Zero-energy scattering off a soft barrier

(a) In three dimensions H = −∇² + V (ħ²/2m = 1), with V = 40 + 80r − 120r² for r < 1 and V = 0 beyond. The regular zero-energy solution with ℓ = 0 has the radial part 1 − a/r outside. Enclose a.
(b) The regular zero-energy solution with ℓ = 2 has the radial part r²(1 − a/r⁵) outside. The rest is as in (a).

Bounds are rounded outwards (lower ones down, upper ones up). Gaps and percentages come from the rounded numbers as printed.

(a) Write that part as f. Then f + Kf = 1, where K takes each rⁿ in Vf to (n + 3 − rⁿ⁺²)/((n + 2)(n + 3)). K is positive for the product (f, g) = ∫Vfg r²dr, and a = (1, (1 + K)⁻¹1). The Born terms are mₖ = (1, Kᵏ1).

m₀ = (1, 1) = 40/3 + 20 − 24 = 28/3. As K ≥ 0, a ≤ 28/3 < 9.334.

K1 = 50/3 − 20r²/3 − 20r³/3 + 6r⁴, so m₁ = (1, K1) = 2000/9 + 1000/3 − 1360/3 − 400/3 + 1520/21 + 160 − 80 = 7640/63. Schwinger's a ≥ 2(1, g) − (g, (1 + K)g) with constant g gives a ≥ m₀²/(m₀ + m₁) = (28/3)²/(8228/63) = 1372/2057 > 0.666.

m₂ = (K1, K1) = 100000/27 + 50000/9 − 76000/9 − 40000/9 + 8000/3 + 56000/9 − 212800/81 − 15040/9 − 2080/33 + 1040 − 4320/13 = 18598240/11583. The same step on m₀ − a = (1, K(1 + K)⁻¹1) gives a ≤ m₀ − m₁²/(m₁ + m₂) = 28/3 − (7640/63)²/(140020360/81081) < 0.818.

So 0.666 ≤ a ≤ 0.818, a gap of 21% of a itself. Numerically (uncertified) a ≈ 0.7361. On the same scale the lower bound misses it by 9.5%, and the upper bounds 9.334 and 0.818 by 1168% and 11%. The partial sums of the Born series Σ(−1)ᵏmₖ are 9.33, −112 and 1494, and it diverges, since its terms have begun to grow.

(b) Write that part as r²f. Then f + Kf = 1, where K takes each rⁿ in Vf to ((n + 7)/5 − rⁿ⁺²)/((n + 2)(n + 7)). K is positive for the product (f, g) = (1/5)∫Vfg r⁶dr, and a = (1, (1 + K)⁻¹1).

m₀ = (1, 1) = 8/7 + 2 − 8/3 = 10/21. As K ≥ 0, a ≤ 10/21 < 0.4762.

K1 = 10/3 − 20r²/7 − 10r³/3 + 10r⁴/3, so m₁ = (1, K1) = 80/21 + 20/3 − 80/7 − 152/21 + 80/21 + 100/9 − 80/13 = 472/819. Schwinger's a ≥ 2(1, g) − (g, (1 + K)g) with constant g gives a ≥ m₀²/(m₀ + m₁) = (10/21)²/(862/819) = 650/3017 > 0.2154.

m₂ = (K1, K1) = 800/63 + 200/9 − 8800/189 − 3040/63 + 152000/4851 + 129200/1323 − 215200/5733 − 8000/147 − 320/63 + 400/9 − 800/51 = 2625640/3216213. The same step on m₀ − a = (1, K(1 + K)⁻¹1) gives a ≤ m₀ − m₁²/(m₁ + m₂) = 10/21 − (472/819)²/(4479184/3216213) < 0.2378.

So 0.2154 ≤ a ≤ 0.2378, a gap of 9.7% of a itself. Numerically (uncertified) a ≈ 0.23173. On the same scale the lower bound misses it by 7.0%, and the upper bounds 0.4762 and 0.2378 by 105% and 2.6%. The partial sums of the Born series Σ(−1)ᵏmₖ are 0.476, −0.100 and 0.716, and it diverges, since its terms have begun to grow.